Building a superpotential for a sum of two powers, one function at a time

In the continuum in three dimensions, H = −∇² + V(r) (ħ = 1, mass ½), with V(r) = r² − 15/r^(3/2). Bound the lowest level E with ℓ = 0 and with ℓ = 1 by factorizing H. Errors are relative to the kinetic energy.

Bounds are rounded outwards (lower ones down, upper ones up). Errors come from the printed numbers, unless stated otherwise.

For ℓ = 0 and any φ(r), let A = d/dr − 1/r + φ. On reduced radial functions H = A†A + L, where L = V + φ′ + 2φ/r − φ², so E ≥ inf L (Barta), as A†A ≥ 0. If the solution of Au = 0 has a finite norm and energy, it gives the upper bound ⟨L⟩. Maximizing inf L is a convex problem. Of 34 candidate terms, each step adds the one that does best and can be rounded and proved in interval arithmetic, with near ties going to the shorter formula. A few of the others, picked by rank, are compared with it, using unrounded and uncertified optima. The tables give each step's bounds, L at a few radii, and the time to round and prove the lower bound. Errors are measured from the middle of the node count's interval.

1. Alone, 1/√r leaves an error of 33%. Using 1/r^(3/4) instead would make it 5.0 times as large. With φ = 15/√r, L = 7.5/r^(3/2) − 225/r + r² ≥ −30000, tightest at r ≈ 0.0025. Here u = r exp(−30√r).
2. Adding r/√(0.000025 + r²) removes 88% of the error. That gain would be 99% as large with a constant, 76% with 1/(0.02 + r) and under 1% with r. With φ = 12.4/√r + 65r/√(0.000025 + r²), L = 3.6/r^(3/2) − 153.76/r + r² + 195/√(0.000025 + r²) − 1612√r/√(0.000025 + r²) − 4225r²/(0.000025 + r²) − 65r²/(0.000025 + r²)^(3/2) ≥ −16836, tightest at r ≈ 0.0089. Here u = r exp(−24.8√r − 65√(0.000025 + r²)).
3. Adding a constant removes 76% of the error. That gain would be 60% as large with r/(0.000004 + r²), 31% with r e^(−250000r²) and under 1% with r. With φ = 10/√r + 19r/√(0.000025 + r²) + 58.3, L = 16.6/r − 1166/√r − 3398.89 + r² + 57/√(0.000025 + r²) − 380√r/√(0.000025 + r²) − 2215.4r/√(0.000025 + r²) − 361r²/(0.000025 + r²) − 19r²/(0.000025 + r²)^(3/2) ≥ −15538, tightest at r ≈ 0.0070.
4. Adding 1/(0.005 + r) removes 90% of the error. That gain would be 83% as large with e^(−50r). With φ = 10/√r − 12r/√(0.000025 + r²) + 104.72 − 0.2452/(0.005 + r), φ′ = −5/r^(3/2) − 2400/(1 + 40000r²)^(3/2) + 9808/(1 + 200r)² and L ≥ −15158, tightest at r ≈ 0.0034 and 0.012.
5. Adding r e^(−100r) removes 43% of the error. That gain would be 56% as large with r e^(−2500r²). With φ = 10/√r − 8r/√(0.000025 + r²) + 103.4 − 0.2381/(0.005 + r) − 700r e^(−100r), φ′ = −5/r^(3/2) − 1600/(1 + 40000r²)^(3/2) + 9524/(1 + 200r)² + 700(100r − 1)e^(−100r) and L ≥ −15141, tightest at r ≈ 0.00086, 0.0048 and 0.014.

A validated node count gives −15118.0986 < E < −15118.0985, with a kinetic energy near 45400.
step | lower | error | upper | error | L(0.0007) | L(0.0031) | L(0.007) | L(0.013) | L(0.03) | time
1 | −30000 | 33% | −13499 | 3.6% | 83533 | −29128 | −19337 | −12248 | −6057 | 20 ms
2 | −16836 | 3.8% | −15018 | 0.22% | 4572 | −15094 | −16630 | −16340 | −13391 | 0.1 s
3 | −15538 | 0.92% | −15107 | 0.024% | −14843 | −15058 | −15538 | −14937 | −13012 | 0.2 s
4 | −15158 | 0.088% | −15117.91 | 0.00042% | −15092 | −15155 | −15130 | −15153 | −14710 | 0.2 s
5 | −15141 | 0.050% | −15118.071 | 0.000061% | −15094 | −15115 | −15136 | −15140 | −15039 | 0.4 s

Refitting without one term multiplies the final unrounded error by ∞ (1/√r), 3.3 (r/√(0.000025 + r²)), 38 (a constant), 17 (1/(0.005 + r)) and 1.7 (r e^(−100r)). At step 2 the dual optimum (uncertified), the lowest-energy distribution that these terms can't rule out, puts probabilities 0.224 and 0.776 at r ≈ 0.00155 and 0.00872. Its ⟨r⟩ ≈ 0.00711 and ⟨V⟩ ≈ −69400 compare with the true 0.00821 and −60500.

For ℓ = 1, L = V + φ′ + 4φ/r − φ².

1. Alone, 1/√r leaves an error of 13%. Using 1/r^(3/4) instead would make it 3.0 times as large, and using 1/r instead would make it 6.5 times as large. With φ = 6.4/√r, L = 7.4/r^(3/2) − 40.96/r + r² ≥ −186, tightest at r ≈ 0.073. Here u = r² exp(−12.8√r).
2. Adding r/√(0.01 + r²) removes 93% of the error. That gain would be 97% as large with r e^(−5r). With φ = 5.17/√r + 5.72r/√(0.01 + r²), L = 3.095/r^(3/2) − 26.7289/r + r² + 28.6/√(0.01 + r²) − 59.1448√r/√(0.01 + r²) − 32.7184r²/(0.01 + r²) − 5.72r²/(0.01 + r²)^(3/2) ≥ −138, tightest at r ≈ 0.043 and 0.15. Here u = r² exp(−10.34√r − 5.72√(0.01 + r²)).
3. Adding a constant removes 52% of the error. That gain would be 75% as large with r e^(−25r²). With φ = 4.3/√r + 2r/√(0.01 + r²) + 5.25, L = 0.05/r^(3/2) + 2.51/r − 45.15/√r − 27.5625 + r² + 10/√(0.01 + r²) − 17.2√r/√(0.01 + r²) − 21r/√(0.01 + r²) − 4r²/(0.01 + r²) − 2r²/(0.01 + r²)^(3/2) ≥ −136.1, tightest at r ≈ 0.026 and 0.13.

A validated node count gives −134.3203 < E < −134.3202, with a kinetic energy near 403.
step | lower | error | upper | error | L(0.02) | L(0.068) | L(0.12) | L(0.21) | L(0.4) | time
1 | −186 | 13% | −126.4 | 2.0% | 568 | −185 | −163 | −118 | −73 | 20 ms
2 | −138 | 0.91% | −134.21 | 0.027% | −47.2 | −134.9 | −137.3 | −135.4 | −119.6 | 0.1 s
3 | −136.1 | 0.44% | −134.287 | 0.0083% | −134.5 | −133.7 | −135.9 | −133.7 | −123.2 | 0.1 s

At step 3 the dual optimum (uncertified), the lowest-energy distribution that these terms can't rule out, puts probabilities 0.0658 and 0.9342 at r ≈ 0.0270 and 0.125. Its ⟨r⟩ ≈ 0.119 and ⟨V⟩ ≈ −540 compare with the true 0.137 and −537.

These factorizations alone put the excitation energy between 14981 and 15007.